Two-electron density-matrix bounds for FCSi, (7e, 6o)

The model geometry is linear, with these bond lengths in Å: C–F 1.28; Si–C 1.70. H is the Coulomb Hamiltonian of 7 electrons in the 6 natural orbitals of a ²B₂ CASSCF/cc-pVDZ solution, with 11 inner orbitals (9 a₁, 1 b₁, 1 b₂) kept full. This finite model is defined by its integrals in double precision, and its lower bounds say nothing about the continuum.

Orbitals (C2v labels; main atomic weights):
1 (b₁), 2 (b₂): F 2pπ
3 (b₁): π(Si–C); C 2p 55%, Si 3p 43%
4 (b₂): π(Si–C); C 2p 57%, Si 3p 35%
5 (b₁): π*(Si–C); Si 3p 55%, C 2p 41%
6 (b₂): π*(Si–C); Si 3p 59%, C 2p 34%

The determinant Φ with occupations |222100⟩ and unpaired spins up lies at −426.0915 hartree. E is H's lowest doublet eigenvalue, in millihartree (mEh) from there, and −E will be called the correlation energy. How closely does each positivity condition bound E, and what does it forbid?

Energy bounds are rounded outwards (lower ones down, upper ones up). The gaps and percentages that follow come from the printed numbers, and are rounded down where marked ≥.

⟨H⟩ is linear in the one- and two-electron density matrices (the moments), so its minimum under conditions that every state obeys is a lower bound, here certified in interval arithmetic. The minimizing moments are called the optimum. With annihilators a, occupations n = a†a and their total N, ⟨B†B⟩ ≥ 0 for any linear combination B of monomials aa (D), a†a† (Q) or a†a (G). For aaa (T1) or a†aa (T2), the three-electron terms cancel in ⟨B†B + BB†⟩ ≥ 0. With S_z = S = 1/2, the sum rules are ⟨X(N↑ − 4)⟩ = ⟨X(N↓ − 3)⟩ = ⟨XS₊⟩ = 0 for X = 1 or a†a. They fix 6 ↑↑, 12 ↑↓ and 3 ↓↓ electron pairs, and 1, 6 and 3 hole pairs. The 498 distinct moments fill blocks of these sizes.
operators | A₁ | A₂ | B₁ | B₂
D, Q, ΔS_z = 0 | 18 | 18 | 0 | 0
D, Q, ΔS_z = ±1 | 6 | 9 | 0 | 0
G, ΔS_z = 0 | 36 | 36 | 0 | 0
G, ΔS_z = ±1 | 18 | 18 | 0 | 0
T1, ΔS_z = ±1/2 | 0 | 0 | 45 | 45
T1, ΔS_z = ±3/2 | 0 | 0 | 10 | 10
T2, ΔS_z = ±1/2 | 0 | 0 | 153 | 153
T2, ΔS_z = ±3/2 | 0 | 0 | 45 | 45

H couples Φ by V = 118 mEh to a function with occupations |220120⟩ that lies Δ = 503 above it, so those two alone reach about Δ/2 − √(V² + Δ²/4) = −26. Full CI (105 ²B₂ functions) gives a state Ψ with the leading weights |222100⟩ 0.942, |220120⟩ 0.032, |221011⟩ 0.022, |221110⟩ 0.00081, |112210⟩ 0.00052, |112111⟩ 0.00050 and occupations 1.999, 1.996, 1.912, 0.979, 0.088, 0.025. Another doublet lies only about 3.3 mEh higher, so an optimum may resemble a mixture of states more than Ψ. Ψ proves E ≤ −45.3554 and is numerically exact, so a lower bound's gap to that is its own slack. Among cheaper upper bounds, CISD (44 functions) gives −44.92, CISDT (86 functions) gives −45.202 and CISDTQ (104 functions) gives −45.3554, with excitations counted by orbital occupations.

In the ladder, Pauli caps each spin orbital at one electron. An eigenvalue is the least value of a condition's mean square over B with coefficients of norm 1, and the last column has those below −10⁻⁵ of the next two conditions, at each optimum.
conditions | E ≥ | gap | gap over −E | seconds | eigenvalues
D | −2916 | 2870.6446 | 6329% | 0.2 | Q −1.2, G −5.6
D+Pauli | −2892 | 2846.6446 | 6276% | 0.2 | Q −1.0, G −4.4
DQ | −118.2 | 72.8446 | 161% | 0.2 | G −0.27, T1 −0.15
DG | −56.70 | 11.3446 | 25% | 0.3 | Q −0.014, T1 −0.013
DQG | −48.68 | 3.3246 | 7.3% | 0.4 | T1 −0.0067, T2 −0.011
DQG+T1 | −46.992 | 1.6366 | 3.6% | 0.6 | T2 −0.0032
DQG+T2 | −45.4554 | 0.1000 | 0.22% | 3.5 | T1 −0.00040
DQG+T1+T2 | −45.4184 | 0.0630 | 0.14% | 3.2 | –

D alone lets orbital 1 [F 2pπ] hold 2.18 electrons, and Pauli closes 0.8% of the D gap.

The D+Pauli optimum violates Q, for example on orbitals 1 [F 2pπ] and 3 [π(Si–C)]. For B = a†₁↑a†₃↑, B†B = (1−n₁↑)(1−n₃↑) = 1 − n₁↑ − n₃↑ + n₁↑n₃↑ has the rounded mean 0.000 in Ψ, but −0.981 in that optimum. In all, Q closes 97% of the D+Pauli gap. Imposing this inequality alone gains next to nothing. All of Q on these 2 orbitals gives E ≥ −2616, or 10% of the gain from Q.

The DQ optimum violates G, for example on orbitals 3, 4 [π(Si–C)]. Take B₁ = a†₄↑a₃↓ and B₂ = a†₃↑a₄↓.
rounded mean of | Ψ | DQ
B₁†B₁ = n₃↓(1−n₄↑) = n₃↓ − n₃↓n₄↑ | 0.008 | 0.015
B₂†B₂ = (1−n₃↑)n₄↓ = n₄↓ − n₃↑n₄↓ | 0.000 | 0.012
B₁†B₂ = a†₃↓a₄↑a†₃↑a₄↓ = −a†₃↑a†₃↓a₄↓a₄↑ | 0.000 | 0.055
In the last column the cross term's size exceeds the Cauchy–Schwarz limit √(0.015×0.012) = 0.013. For B = B₁ − B₂, ⟨B†B⟩ = 0.015 + 0.012 − 2×0.055 = −0.083, against 0.008 in Ψ. In all, G closes 95% of the DQ gap. Imposing this 2×2 block alone gives E ≥ −117.4, or 1.2% of the gain from G. All of G on these 2 orbitals gives E ≥ −117.4, or 1.2% of that gain.

The DG optimum violates Q, for example on orbitals 1, 2 [F 2pπ] and 3, 4 [π(Si–C)]. Take B₁ = a†₃↓a†₄↓ and B₂ = a†₁↓a†₂↓.
rounded mean of | Ψ | DG
B₁†B₁ = (1−n₃↓)(1−n₄↓) = 1 − n₃↓ − n₄↓ + n₃↓n₄↓ | 0.047 | 0.041
B₂†B₂ = (1−n₁↓)(1−n₂↓) = 1 − n₁↓ − n₂↓ + n₁↓n₂↓ | 0.000 | 0.002
B₁†B₂ = a₄↓a₃↓a†₁↓a†₂↓ = a†₁↓a†₂↓a₄↓a₃↓ | 0.001 | 0.017
For B = B₁ − 2B₂, the last column gives ⟨B†B⟩ = 0.041 + 4×0.002 − 4×0.017 = −0.019, against 0.043 in Ψ. In all, Q closes 71% of the DG gap. Imposing this 2×2 block alone gives E ≥ −56.67, or 0.4% of the gain from Q. All of Q on these 4 orbitals gives E ≥ −55.08, or 20% of that gain.

The DQG optimum violates T1, for example on orbitals 3, 4 [π(Si–C)] and 5, 6 [π*(Si–C)]. Take B₁ = a₆↑a₅↓a₅↑ and B₂ = a₅↓a₄↑a₃↑ (braces are anticommutators).
rounded mean of | Ψ | DQG
{B₁†, B₁} = n₅↑n₅↓n₆↑ + (1−n₅↑)(1−n₅↓)(1−n₆↑) = 1 − n₅↑ − n₅↓ − n₆↑ + n₅↑n₅↓ + n₅↑n₆↑ + n₅↓n₆↑ | 0.9423 | 0.9402
{B₂†, B₂} = n₃↑n₄↑n₅↓ + (1−n₃↑)(1−n₄↑)(1−n₅↓) | 0.0087 | 0.0061
{B₁†, B₂} = −[n₅↓ + (1−n₅↓)]a†₅↑a†₆↑a₄↑a₃↑ = −a†₅↑a†₆↑a₄↑a₃↑ | −0.0857 | −0.0931
In the last column the cross term's size exceeds the Cauchy–Schwarz limit √(0.9402×0.0061) = 0.0757. For B = B₁ + 8B₂, ⟨B†B + BB†⟩ = 0.9402 + 64×0.0061 − 16×0.0931 = −0.1590, against 0.1279 in Ψ. In all, T1 closes 51% of the DQG gap. Imposing this 2×2 block alone gives E ≥ −48.53, or 8.9% of the gain from T1. All of T1 on these 4 orbitals gives E ≥ −47.63, or 62% of that gain.

The DQG optimum violates T2, for example on orbitals 3, 4 [π(Si–C)] and 5, 6 [π*(Si–C)]. Take B₁ = a†₄↑a₅↓a₅↑ and B₂ = a†₆↑a₅↓a₃↑.
rounded mean of | Ψ | DQG
{B₁†, B₁} = (1−n₄↑)n₅↑n₅↓ + n₄↑(1−n₅↑)(1−n₅↓) = n₄↑ − n₄↑n₅↑ − n₄↑n₅↓ + n₅↑n₅↓ | 0.944 | 0.941
{B₂†, B₂} = n₃↑n₅↓(1−n₆↑) + (1−n₃↑)(1−n₅↓)n₆↑ | 0.009 | 0.006
{B₁†, B₂} = −[n₅↓ + (1−n₅↓)]a†₅↑a†₆↑a₄↑a₃↑ = −a†₅↑a†₆↑a₄↑a₃↑ | −0.086 | −0.093
In the last column the cross term's size exceeds the Cauchy–Schwarz limit √(0.941×0.006) = 0.075. For B = B₁ + 8B₂, ⟨B†B + BB†⟩ = 0.941 + 64×0.006 − 16×0.093 = −0.163, against 0.144 in Ψ. In all, T2 closes 97% of the DQG gap. Imposing this 2×2 block alone gives E ≥ −48.55, or 4.0% of the gain from T2. All of T2 on these 4 orbitals gives E ≥ −47.003, or 52% of that gain.

The DQG+T1 optimum violates T2, for example on orbitals 1, 2 [F 2pπ], 3, 4 [π(Si–C)] and 5, 6 [π*(Si–C)]. Take B₁ = a†₅↓a₄↑a₃↑, B₂ = a†₅↓a₆↑a₅↑ and B₃ = a†₁↓a₅↑a₂↑, with {B₁†, B₃} = 0.
rounded mean of | Ψ | DQG+T1
{B₁†, B₁} = n₃↑n₄↑(1−n₅↓) + (1−n₃↑)(1−n₄↑)n₅↓ = n₅↓ + n₃↑n₄↑ − n₃↑n₅↓ − n₄↑n₅↓ | 0.94368 | 0.94030
{B₂†, B₂} = n₅↑(1−n₅↓)n₆↑ + (1−n₅↑)n₅↓(1−n₆↑) | 0.00849 | 0.00895
{B₃†, B₃} = (1−n₁↓)n₂↑n₅↑ + n₁↓(1−n₂↑)(1−n₅↑) | 0.00111 | 0.00155
{B₁†, B₂} = [(1−n₅↓) + n₅↓]a†₃↑a†₄↑a₆↑a₅↑ = a†₃↑a†₄↑a₆↑a₅↑ | 0.08565 | 0.09137
{B₂†, B₃} = −[n₅↑ + (1−n₅↑)]a†₁↓a†₆↑a₅↓a₂↑ = −a†₁↓a†₆↑a₅↓a₂↑ | 0.00067 | 0.00080
For B = B₁ − 10B₂ + 4B₃, the last column gives ⟨B†B + BB†⟩ = 0.94030 + 100×0.00895 + 16×0.00155 − 20×0.09137 − 80×0.00080 = −0.03130, against 0.04384 in Ψ. In all, T2 closes 96% of the DQG+T1 gap. Imposing this 3×3 block alone gives E ≥ −46.983, or 0.6% of the gain from T2.

The optima's moments, here and above, are uncertified. In this selection, n with no arrow counts both spins, and S is an orbital's spin.
rounded mean of | Ψ | DQG+T1+T2 | DQG+T1 | DQG | DQ
n₁ | 1.999 | 1.998 | 1.997 | 1.993 | 1.956
n₂ | 1.996 | 1.996 | 1.996 | 1.995 | 1.964
n₃ | 1.912 | 1.897 | 1.817 | 1.646 | 1.528
n₄ | 0.979 | 0.994 | 1.066 | 1.237 | 1.263
n₅ | 0.088 | 0.088 | 0.088 | 0.081 | 0.162
n₆ | 0.025 | 0.027 | 0.036 | 0.048 | 0.128
a†₅↑a†₅↓a₃↓a₃↑ | −0.174 | −0.170 | −0.161 | −0.139 | −0.224
a†₆↑a†₆↓a₃↓a₃↑ | −0.019 | −0.018 | −0.020 | −0.020 | 0.011
a†₆↑a†₆↓a₂↓a₂↑ | −0.018 | −0.018 | −0.019 | −0.021 | −0.039
S₃·S₅ | −0.015 | −0.015 | −0.015 | −0.009 | 0.004
S₅·S₆ | −0.005 | −0.005 | −0.006 | −0.005 | 0.001

So −45.4184 ≤ E ≤ −45.3554. CISD provably holds at least 44.92/48.68 ≥ 92.2% of the correlation energy by DQG, and 44.92/45.4184 ≥ 98.9% by DQG+T1+T2.